¹⁹¹Pb in the i13/2–p3/2–f5/2–p1/2 shell model with a Gaussian force

¹⁹¹Pb is modelled as nine neutrons outside an inert ¹⁸²Pb core, in the finite basis of the orbits 0i13/2, 2p3/2, 1f5/2 and 2p1/2 at ε = 0, 0.7, 1 and 1.6 MeV. They interact only through the force v exp(−r₁₂²/(0.8 b)²), for oscillator orbitals of length b, with v = −40 MeV in spin singlets and 8 MeV in triplets. Bound the ground-state energy E, the lowest of 157,353 levels.

Bounds are rounded outwards (lower ones down, upper ones up). Gaps come from the printed numbers, and each set of other percentages is rounded to sum to 100%, counting any unlisted rest.

Some diagonal elements of the interaction V, in MeV:
i13/2–i13/2, J = 0, 2, 4, 6, 8, 10, 12: −1.13, −0.48, −0.23, −0.14, −0.09, −0.05, −0.03
i13/2–p3/2, J = 5…8: −0.34, 0.02, −0.12, 0.08
i13/2–f5/2, J = 4…9: 0.14, 0.01, 0.02, −0.10, −0.01, −0.44
p3/2–p3/2, J = 0, 2: −1.04, −0.25
p3/2–f5/2, J = 1…4: 0.14, −0.03, −0.0007, −0.40
f5/2–f5/2, J = 0, 2, 4: −0.75, −0.23, −0.08
Between J = 0 pairs in i13/2, p3/2, f5/2, p1/2, V ≈ [−1.13, −0.29, −0.53, −0.22; −0.29, −1.04, −0.44, −0.81; −0.53, −0.44, −0.75, −0.29; −0.22, −0.81, −0.29, −0.46].

Average over all determinants of (i13/2)⁹. Pair counts times means of the unrounded V are 36·(−0.1195) for i13/2–i13/2. With Σε = 0, this centroid gives E ≤ −4.30.

H is the sum over 36 pairs of V + (ε₁ + ε₂)/8, whose lowest eigenvalues are at least −1.991 (J = 0⁺), −0.994 (J = 2⁺), −0.884 (J = 0⁺) and −0.452 (J = 2⁺). So E ≥ 36·(−1.991) ≥ −71.68. By Sasaki's bound one pair state holds at most (9 − 1)/2 = 4 pairs, so filling the multiplets gives E ≥ 4·(−1.991) + 20·(−0.994) + 4·(−0.884) + 8·(−0.452) ≥ −35.00.

Minimizing ⟨H⟩ over two-body density matrices that obey necessary conditions gives a lower bound. Coupled to good angular momentum, the matrix has 67 entries. D, Q and G require ⟨O†O⟩ ≥ 0 for O = aa, a†a† and a†a, and T1 and T2 require ⟨O†O + OO†⟩ ≥ 0 for a†a†a† and a†a†a, in blocks labelled by the rank and parity of O. Where a row's optimum clearly violates a block not yet imposed, one is named.
conditions | blocks, largest size | E ≥ | gap | violated eigenvalue | time
D | 15, 6 | −71.67 | 3063% | G(1⁺): −5.4 | 30 ms
DQ | 30, 6 | −70.59 | 3012% | G(1⁺): −3.5 | 50 ms
DG | 35, 9 | −7.24 | 38% | T2(11/2⁺): −0.17 | 80 ms
DQG | 50, 9 | −7.24 | 38% | T2(11/2⁺): −0.17 | 0.1 s
+T1 | 80, 16 | −7.24 | 38% | T2(11/2⁺): −0.11 | 0.3 s
+T2 | 115, 50 | −7.17 | 35% | – | 1 s
From above, Hartree–Fock (0.2 s) gives −4.94 and diagonalization in the better parity sector (78,607 states, 4 s) gives −6.43. So −7.17 ≤ E ≤ −6.43 MeV, with the lower bound from the +T2 row, whose own certificate isn't printed. Gaps to that upper bound are shares of 2.13 MeV, the trial state's gain below the centroid.

In the trial state, the DQG certificate's squares make up its gap of 0.81 MeV (G 95%, D 5%). Of its 20 G blocks, these matter most. Listed, from unrounded values, are the lowest eigenvalue at the DQ optimum, the MeV lost if the block is dropped, its squares' value in the trial state, and the main transitions in its leading square.
block | eigenvalue | loss | value | transitions
(1⁺) | −3.50 | 6.1 | 0.16 | 34% i13/2→i13/2, 27% p3/2→p3/2, 11% p1/2→p3/2
(3⁺) | −3.50 | 0.53 | 0.19 | 69% i13/2→i13/2, 12% p3/2→p3/2, 6% p1/2→f5/2
(9⁺) | −1.94 | 0.20 | 0.03 | 100% i13/2→i13/2
(4⁻) | −2.19 | 0.19 | 0.05 | 87% f5/2→i13/2, 13% i13/2→f5/2
(5⁺) | −2.48 | 0.15 | 0.06 | 70% i13/2→i13/2, 30% f5/2→f5/2
(5⁻) | −2.59 | 0.11 | 0.05 | 50% p3/2→i13/2, 35% f5/2→i13/2, 11% i13/2→p3/2
(6⁻) | −2.59 | 0.065 | 0.03 | 42% p1/2→i13/2, 24% f5/2→i13/2, 19% p3/2→i13/2
(7⁻) | −2.59 | 0.042 | 0.04 | 40% p1/2→i13/2, 35% f5/2→i13/2, 10% p3/2→i13/2

The orbits' occupations (uncertified), and the number of pairs in the fullest J = 0 state, with I the total spin:
optimum | i13/2 | p3/2 | f5/2 | p1/2 | pairs | ⟨I²⟩
DQ | 3.88 | 2.00 | 2.12 | 1.00 | 36.00 | −1510.8
DQG | 7.41 | 0.77 | 0.63 | 0.19 | 2.70 | 0.0
+T1 | 7.38 | 0.79 | 0.64 | 0.19 | 2.72 | 0.0
+T2 | 7.45 | 0.76 | 0.64 | 0.15 | 2.86 | 0.1
Hartree–Fock | 9.00 | 0 | 0 | 0 | 0.57 | 45.4
diagonalization | 7.63 | 0.69 | 0.56 | 0.13 | 2.27 | 48.8
The +T2 optimum is still no state, as an odd number of nucleons has ⟨I²⟩ ≥ 3/4.

With ⟨H⟩ ≤ −6.43 added, the last rung proves that the lowest state has, on average, 4.85 to 8.98 nucleons in i13/2, 0.00 to 2.71 in p3/2, 0.00 to 2.25 in f5/2 and 0.00 to 0.99 in p1/2.